At which order in the interaction does each density-matrix bound fail? Hypofluorous acid (HOF), (10e, 7o)

The model geometry is Cs, with these bond lengths in Å: O–F 1.40; O–H 0.97. Angle: H–O–F 99°. H is the Coulomb Hamiltonian of 10 electrons in the 7 active orbitals of a ¹A′ CASSCF/def2-SVP solution, with 4 inner orbitals (4 a′) kept full. The orbitals listed are the canonical Hartree–Fock orbitals of this H. This finite model is defined by its integrals in double precision, and its lower bounds say nothing about the continuum.

Orbitals (Cs labels; main atomic weights):
1 (a′): σ(O–F, O–H); O 2s 70%, H 1s 14%
2 (a′): σ(O–F, O–H); O 2p 46%, F 2p 42%
3 (a″): π(O–F); F 2p 73%, O 2p 27%
4 (a′): on O; O 2p 72%, F 2p 11%
5 (a″): π*(O–F); O 2p 73%, F 2p 27%
6 (a′): σ*(O–F); O 2p 51%, F 2p 37%
7 (a′): σ*(O–H); H 1s 61%, O 2p 21%, non-valence 10%

The determinant Φ with occupations |2222200⟩ lies at −174.5885 hartree. E is H's lowest singlet eigenvalue, in millihartree (mEh) from there, and −E will be called the correlation energy. Now let F be Φ's Fock operator and H(λ) = F + λ(H − F), with integrals again in double precision. E(λ) is its lowest singlet eigenvalue minus ⟨Φ|H(λ)|Φ⟩. How do the lower bounds on E(λ)/λ² depend on λ?

Energy bounds are rounded outwards (lower ones down, upper ones up). The gaps and percentages that follow come from the printed numbers, and are rounded up where marked ≤.

⟨H⟩ is linear in the one- and two-electron density matrices (the moments), so its minimum under conditions that every state obeys is a lower bound, here certified in interval arithmetic. The minimizing moments are called the optimum. With annihilators a, occupations n = a†a and their total N, ⟨B†B⟩ ≥ 0 for any linear combination B of monomials aa (D), a†a† (Q) or a†a (G). For aaa (T1) or a†aa (T2), the three-electron terms cancel in ⟨B†B + BB†⟩ ≥ 0. The moments are spin-invariant, and obey the sum rules ⟨X(N − 10)⟩ = ⟨XS_z⟩ = 0 for X = 1 or a†a.

The orbital energies are −1330, −747, −725, −673, −534, 305, 694 mEh. As λ → 0, E/λ² tends to the MP2 energy. In it, moving electrons i,j → a,b gives −c(x² + y² − xy)/Δ, with the repulsion integrals x = (i,a|j,b) and y = (i,b|j,a), the rise Δ in orbital energies, and c = 1, 2 or 4 orderings of the indices. The largest terms are:
2,2 → 6,6: (2,6|2,6) = 183, so −183²/2104 = −15.9
2,4 → 6,6: (2,6|4,6) = 98, so −2×98²/2030 = −9.5
4,4 → 6,6: (4,6|4,6) = 92, so −92²/1956 = −4.3
2,4 → 6,7: (2,6|4,7) = −39 and (2,7|4,6) = 18, so −4×(39² + 18² + 39×18)/2419 = −4.2
2,4 → 7,7: (2,7|4,7) = −72, so −2×72²/2808 = −3.7
4,4 → 7,7: (4,7|4,7) = 92, so −92²/2734 = −3.1
1,1 → 6,6: (1,6|1,6) = 88, so −88²/3270 = −2.4
From unrounded integrals, all terms add up to −60.12 (uncertified).

Bounds on E/λ², from above by the numerically exact full-CI state Ψ, with each gap as a share of that correlation energy. Pauli caps each spin orbital at one electron, and – was not solved. At λ = 2, the lowest state is no longer one that resembles Φ.
λ | weight of Φ | upper | D+Pauli | DQ | DG | DQG | DQG+T1 | DQG+T1+T2
1/32 | 0.99998 | −60.657 | −153171 (252420%) | −134.8 (122%) | −66.66 (9.9%) | −61.793 (1.9%) | −61.133 (0.78%) | –
1/16 | 0.99990 | −61.202 | −77782 (126991%) | −136.0 (122%) | −67.35 (10%) | −62.354 (1.9%) | −61.682 (0.78%) | –
1/8 | 0.9996 | −62.3248 | −40147 (64316%) | −138.3 (122%) | −68.81 (10%) | −63.515 (1.9%) | −62.819 (0.79%) | −62.3250 (≤ 0.00033%)
1/4 | 0.9982 | −64.7157 | −21405 (32975%) | −143.4 (122%) | −72.06 (11%) | −66.009 (2.0%) | −65.257 (0.84%) | −64.7161 (0.00062%)
1/2 | 0.9913 | −70.1866 | −12056 (17077%) | −154.9 (121%) | −80.45 (15%) | −71.820 (2.3%) | −70.944 (1.1%) | −70.1915 (0.0070%)
1 | 0.948 | −85.1464 | −7211 (8369%) | −185.4 (118%) | −115.9 (36%) | −88.34 (3.8%) | −87.019 (2.2%) | −85.2126 (0.078%)
2 | 0.000 | −254.5591 | −4298 (1588%) | −419.6 (65%) | −314.5 (24%) | −258.45 (1.5%) | −256.65 (0.82%) | −254.7104 (0.059%)
−1/2 | 0.9952 | −52.7978 | −21837 (41260%) | −118.0 (123%) | −58.36 (11%) | −53.865 (2.0%) | −53.355 (1.1%) | −52.7987 (0.0017%)
−1 | 0.985 | −47.1629 | −11677 (24659%) | −106.4 (126%) | −55.37 (17%) | −48.470 (2.8%) | −48.006 (1.8%) | −47.1677 (0.010%)
seconds at λ = 1 | – | – | 0.04 | 0.05 | 0.07 | 0.1 | 0.2 | 1.4

If a gap in E goes as λᵖ, then doubling λ multiplies the gap in E/λ² by 2ᵖ⁻².
conditions | λ | p
D+Pauli | 1/32 to 1/16 | 2 + log₂(77720.798/153110.343) = 1.0
DQ | 1/32 to 1/16 | 2 + log₂(74.798/74.143) = 2.0
DG | 1/32 to 1/16 | 2 + log₂(6.148/6.003) = 2.0
DQG | 1/32 to 1/16 | 2 + log₂(1.152/1.136) = 2.0
DQG+T1 | 1/32 to 1/16 | 2 + log₂(0.480/0.476) = 2.0
DQG+T1+T2 | 1/2 to 1 | 2 + log₂(0.0662/0.0049) = 5.8
To judge by these couplings: D+Pauli fails already at first order; DQ, DG, DQG and DQG+T1 get the second-order (MP2) term wrong; DQG+T1+T2 has an error that falls much faster than λ².

An eigenvalue is the least value of a condition's mean square over B with coefficients of norm 1. These are uncertified, like the moments below (– if above −10⁻⁵).
λ | 1/8 | 1/4 | 1/2 | 1 | 2 | −1/2 | −1
G at the DQ optimum | −0.0031 | −0.013 | −0.060 | −0.28 | −0.82 | −0.033 | −0.096
T1 at the DQG optimum | −0.00002 | −0.00007 | −0.00045 | −0.0025 | −0.026 | −0.00028 | −0.00078
T2 at the DQG optimum | −0.00003 | −0.00013 | −0.00087 | −0.0048 | −0.045 | −0.00056 | −0.0017

At λ = 1/4, the DQ optimum violates G, for example on orbital 7 [σ*(O–H)]. For B = a†₇↑a₇↓, B†B = (1−n₇↑)n₇↓ = n₇↓ − n₇↑n₇↓ has the mean 0.0001 in Ψ, but −0.0007 in that optimum.

At λ = 1/4, the DQG optimum violates T1, for example on orbitals 1, 2 [σ(O–F, O–H)], 4 [on O], 6 [σ*(O–F)] and 7 [σ*(O–H)]. Take B₁ = a₇↓a₇↑a₂↑, B₂ = a₇↓a₇↑a₄↑, B₃ = a₇↓a₇↑a₁↑ and B₄ = a₇↑a₆↑a₂↓ (braces are anticommutators).
rounded mean of | Ψ | DQG
{B₁†, B₁} = n₂↑n₇↑n₇↓ + (1−n₂↑)(1−n₇↑)(1−n₇↓) = 1 − n₂↑ − n₇↑ − n₇↓ + n₂↑n₇↑ + n₂↑n₇↓ + n₇↑n₇↓ | 0.001008 | 0.000962
{B₂†, B₂} = n₄↑n₇↑n₇↓ + (1−n₄↑)(1−n₇↑)(1−n₇↓) | 0.000563 | 0.000517
{B₃†, B₃} = n₁↑n₇↑n₇↓ + (1−n₁↑)(1−n₇↑)(1−n₇↓) | 0.000358 | 0.000330
{B₄†, B₄} = n₂↓n₆↑n₇↑ + (1−n₂↓)(1−n₆↑)(1−n₇↑) | 0.000089 | 0.000105
{B₁†, B₂} = [n₇↑n₇↓ − (1−n₇↑)(1−n₇↓)]a†₂↑a₄↑ = −(1 − n₇↑ − n₇↓)a†₂↑a₄↑ | 0.000637 | 0.000606
{B₁†, B₃} = [n₇↑n₇↓ − (1−n₇↑)(1−n₇↓)]a†₂↑a₁↑ = −(1 − n₇↑ − n₇↓)a†₂↑a₁↑ | 0.000262 | 0.000274
{B₁†, B₄} = −[n₇↑ + (1−n₇↑)]a†₂↑a†₇↓a₆↑a₂↓ = −a†₂↑a†₇↓a₆↑a₂↓ | 0.000150 | 0.000116
{B₂†, B₃} = [n₇↑n₇↓ − (1−n₇↑)(1−n₇↓)]a†₄↑a₁↑ = −(1 − n₇↑ − n₇↓)a†₄↑a₁↑ | −0.000009 | −0.000006
{B₂†, B₄} = −[n₇↑ + (1−n₇↑)]a†₄↑a†₇↓a₆↑a₂↓ = −a†₄↑a†₇↓a₆↑a₂↓ | 0.000123 | 0.000134
{B₃†, B₄} = −[n₇↑ + (1−n₇↑)]a†₁↑a†₇↓a₆↑a₂↓ = −a†₁↑a†₇↓a₆↑a₂↓ | 0.000053 | 0.000065
For B = 2B₁ − 3B₂ − 2B₃ + 2B₄, the last column gives ⟨B†B + BB†⟩ = 4×0.000962 + 9×0.000517 + 4×0.000330 + 4×0.000105 − 12×0.000606 − 8×0.000274 + 8×0.000116 − 12×0.000006 − 12×0.000134 − 8×0.000065 = −0.000495, against 0.000339 in Ψ.

At λ = 1/4, the DQG optimum violates T2, for example on orbitals 1, 2 [σ(O–F, O–H)], 4 [on O], 6 [σ*(O–F)] and 7 [σ*(O–H)]. Take B₁ = a†₂↓a₇↑a₄↑, B₂ = a†₂↓a₇↑a₁↑ and B₃ = a†₇↓a₇↑a₆↑.
rounded mean of | Ψ | DQG
{B₁†, B₁} = (1−n₂↓)n₄↑n₇↑ + n₂↓(1−n₄↑)(1−n₇↑) = n₂↓ − n₂↓n₄↑ − n₂↓n₇↑ + n₄↑n₇↑ | 0.000289 | 0.000297
{B₂†, B₂} = n₁↑(1−n₂↓)n₇↑ + (1−n₁↑)n₂↓(1−n₇↑) | 0.000202 | 0.000218
{B₃†, B₃} = n₆↑n₇↑(1−n₇↓) + (1−n₆↑)(1−n₇↑)n₇↓ | 0.000089 | 0.000057
{B₁†, B₂} = [(1−n₂↓)n₇↑ − n₂↓(1−n₇↑)]a†₄↑a₁↑ = −(n₂↓ − n₇↑)a†₄↑a₁↑ | −0.000011 | −0.000009
{B₁†, B₃} = [n₇↑ + (1−n₇↑)]a†₄↑a†₇↓a₆↑a₂↓ = a†₄↑a†₇↓a₆↑a₂↓ | −0.000123 | −0.000134
{B₂†, B₃} = [n₇↑ + (1−n₇↑)]a†₁↑a†₇↓a₆↑a₂↓ = a†₁↑a†₇↓a₆↑a₂↓ | −0.000053 | −0.000065
For B = B₁ + B₂ + 3B₃, the last column gives ⟨B†B + BB†⟩ = 0.000297 + 0.000218 + 9×0.000057 − 2×0.000009 − 6×0.000134 − 6×0.000065 = −0.000184, against 0.000214 in Ψ.

At λ = 2, the DQ optimum violates G, for example on orbitals 4 [on O], 6 [σ*(O–F)] and 7 [σ*(O–H)]. Take B₁ = a†₄↑a₆↓ and B₂ = a†₇↑a₆↓.
rounded mean of | Ψ | DQ
B₁†B₁ = (1−n₄↑)n₆↓ = n₆↓ − n₄↑n₆↓ | 0.075 | 0.090
B₂†B₂ = n₆↓(1−n₇↑) = n₆↓ − n₆↓n₇↑ | 0.855 | 0.088
B₁†B₂ = −n₆↓a†₇↑a₄↑ | −0.102 | −0.223
In the last column the cross term's size exceeds the Cauchy–Schwarz limit √(0.090×0.088) = 0.089. For B = B₁ + B₂, ⟨B†B⟩ = 0.090 + 0.088 − 2×0.223 = −0.268, against 0.726 in Ψ.

At λ = −1, the DG optimum violates Q, for example on orbitals 3 [π(O–F)] and 5 [π*(O–F)]. For B = a†₃↑a†₅↑, B†B = (1−n₃↑)(1−n₅↑) = 1 − n₃↑ − n₅↑ + n₃↑n₅↑ has the rounded mean 0.000 in Ψ, but −0.003 in that optimum.

The DQ gap is 3.3 times the DG gap with repulsion (λ = 1), and 7.2 times it with attraction (λ = −1).